Bounds on the spin states of ions of spin 1/2 and 1 joined by a ligand at 90°

The cluster has five orbitals and seven electrons, with model parameters in eV:
- ion A: orbital d₁ at ε = 1; U = 3
- ligand L: orbitals x and y at ε = −6; U = 4, J = 1.2
- ion B: orbitals d₁ and d₂ at ε = −1; U = 3, J = 0.5
Each atom has Σ εᵢnᵢ + U Σ nᵢ↑nᵢ↓, plus Kanamori's (U − 5J/2)nᵢnⱼ − 2J Sᵢ·Sⱼ + J(c†ᵢ↑c†ᵢ↓cⱼ↓cⱼ↑ + h.c.) for each pair of its orbitals. The hopping −t Σσ (c†ᵢσ cⱼσ + h.c.) has t = 0.85 for A(d₁)–L(x), A(d₁)–L(y) and B(d₁)–L(y); t = −0.85 for B(d₁)–L(x).

E(S) is this finite model's lowest energy with total spin S, measured from −11.5 eV, the rounded minimum without hopping. Which spin is lowest, and how much of the Hilbert space does a proof need?

Bounds are rounded outwards (lower ones down, upper ones up, after a tiny safety margin that can shift even round values). Unless stated otherwise, differences and percentages come from the printed numbers, and those marked ≤ are rounded up.

Write n(s) for an atom with n electrons and spin s. The atomic multiplets used below are
- A: 0(0) at 0; 1(1/2) at 1; 2(0) at 5
- L: 2(1) at −11.6; 2(0) at −9.2 and −6.8; 3(1/2) at −12; 4(0) at −12
- B: 1(1/2) at −1; 2(1) at −0.5; 2(0) at 0.5; 3(1/2) at 3.5

Sort the states of spin S into classes by the multiplet on each atom. If a state's parts have lengths xₖ, then ⟨H⟩ ≥ Σ fₖxₖ² − 2Σ τₖₗxₖxₗ, where fₖ is class k's atomic energy and τₖₗ, for l < k, is the norm of the hopping between two classes. So this comparison matrix's lowest eigenvalue bounds E(S) from below. H also conserves the parity of the electron count in each of {A(d₁), L(x), L(y), B(d₁)} and B(d₂), so each parity sector can have its own matrix, and E(S) is at least the least of their bounds. Numerically a lowest state lies in (even, odd) for S = 1/2 and 3/2. There the matrix has 10 classes for S = 1/2 and four classes for S = 3/2.

class | A L B | f | τ to earlier rows, S = 1/2 | τ to earlier rows, S = 3/2 | x² at the bound, S = 3/2 | true weight
1 | 1(1/2) 4(0) 2(1) | 0 | – | – | 0.863 | 0.863
2 | 1(1/2) 4(0) 2(0) | 1 | – | no such state | – | –
3 | 0(0) 4(0) 3(1/2) | 3 | – | no such state | – | –
4 | 2(0) 4(0) 1(1/2) | 3.5 | – | no such state | – | –
5 | 1(1/2) 3(1/2) 3(1/2) | 4 | 1.20 to 1, 1.20 to 2, 1.70 to 3 | 1.20 to 1 | 0.066 | 0.066
6 | 2(0) 3(1/2) 2(1) | 4 | 1.20 to 1, 1.47 to 4 | 1.20 to 1 | 0.066 | 0.066
7 | 2(0) 3(1/2) 2(0) | 5 | 1.20 to 2, 0.850 to 4 | no such state | – | –
8 | 2(0) 2(1) 3(1/2) | 8.4 | 1.20 to 5, 0.601 to 6, 1.04 to 7 | 1.20 to 5, 1.20 to 6 | 0.005 | 0.005
9 | 2(0) 2(0) 3(1/2) | 10.8 | 1.20 to 5, 1.04 to 6, 0.601 to 7 | no such state | – | –
10 | 2(0) 2(0) 3(1/2) | 13.2 | 1.20 to 5, 1.04 to 6, 0.601 to 7 | no such state | – | –

With their entries unrounded, the matrices' lowest eigenvalues are at least −0.94178 and −0.66496. Next, keep all states below a cut in f. Alone they give an upper bound. Keeping their coupling to the rest, whose own block is replaced by floors from its comparison matrix, gives a lower bound. For S = 3/2 the cuts keep 1, 1, 7, 10 and 10 of 10 states. The last row is a verified diagonalization, and the others took 0.1 s in all.

method | E(1/2) | E(3/2)
classes by charge alone | ≥ −1.1765 | ≥ −0.6743
classes by multiplet | ≥ −1.1237 | ≥ −0.6743
classes by multiplet and parity | ≥ −0.9418 | ≥ −0.6650
cut at 1 eV | [−0.942, 0.001] | [−0.665, 0.001]
cut at 3 eV | [−0.942, 0.001] | [−0.665, 0.001]
cut at 6 eV | [−0.6585, −0.6248] | [−0.6650, −0.6248]
cut at 10 eV | [−0.6585, −0.6352] | [−0.6650, −0.6649]
cut at 16 eV | [−0.6585, −0.6584] | [−0.6650, −0.6649]
all states | [−0.65843, −0.65842] | [−0.66496, −0.66495]

For S = 3/2 the multiplet bound in the sector shown is tight to 10⁻⁶ eV before rounding. The ground state is a quartet, and the doublet is 6.52 to 6.54 meV higher. Given its upper bound, the rows down to the cut at 6 eV already exclude the other spin shown. Comparing the bounds by multiplet and parity with each other would wrongly favour S = 1/2.

With every hopping scaled, the bound by multiplet and parity and a numerical eigenvector give these brackets.

factor | E(1/2) | E(3/2) | width/|E(3/2)|
0.25 | [−0.0462, −0.0448] | [−0.04490, −0.04489] | ≤0.03%
0.5 | [−0.197, −0.175] | [−0.17656, −0.17655] | ≤0.01%
1.5 | [−2.258, −1.357] | [−1.37930, −1.37929] | ≤0.01%
2 | [−3.936, −2.277] | [−2.24211, −2.24210] | ≤0.01%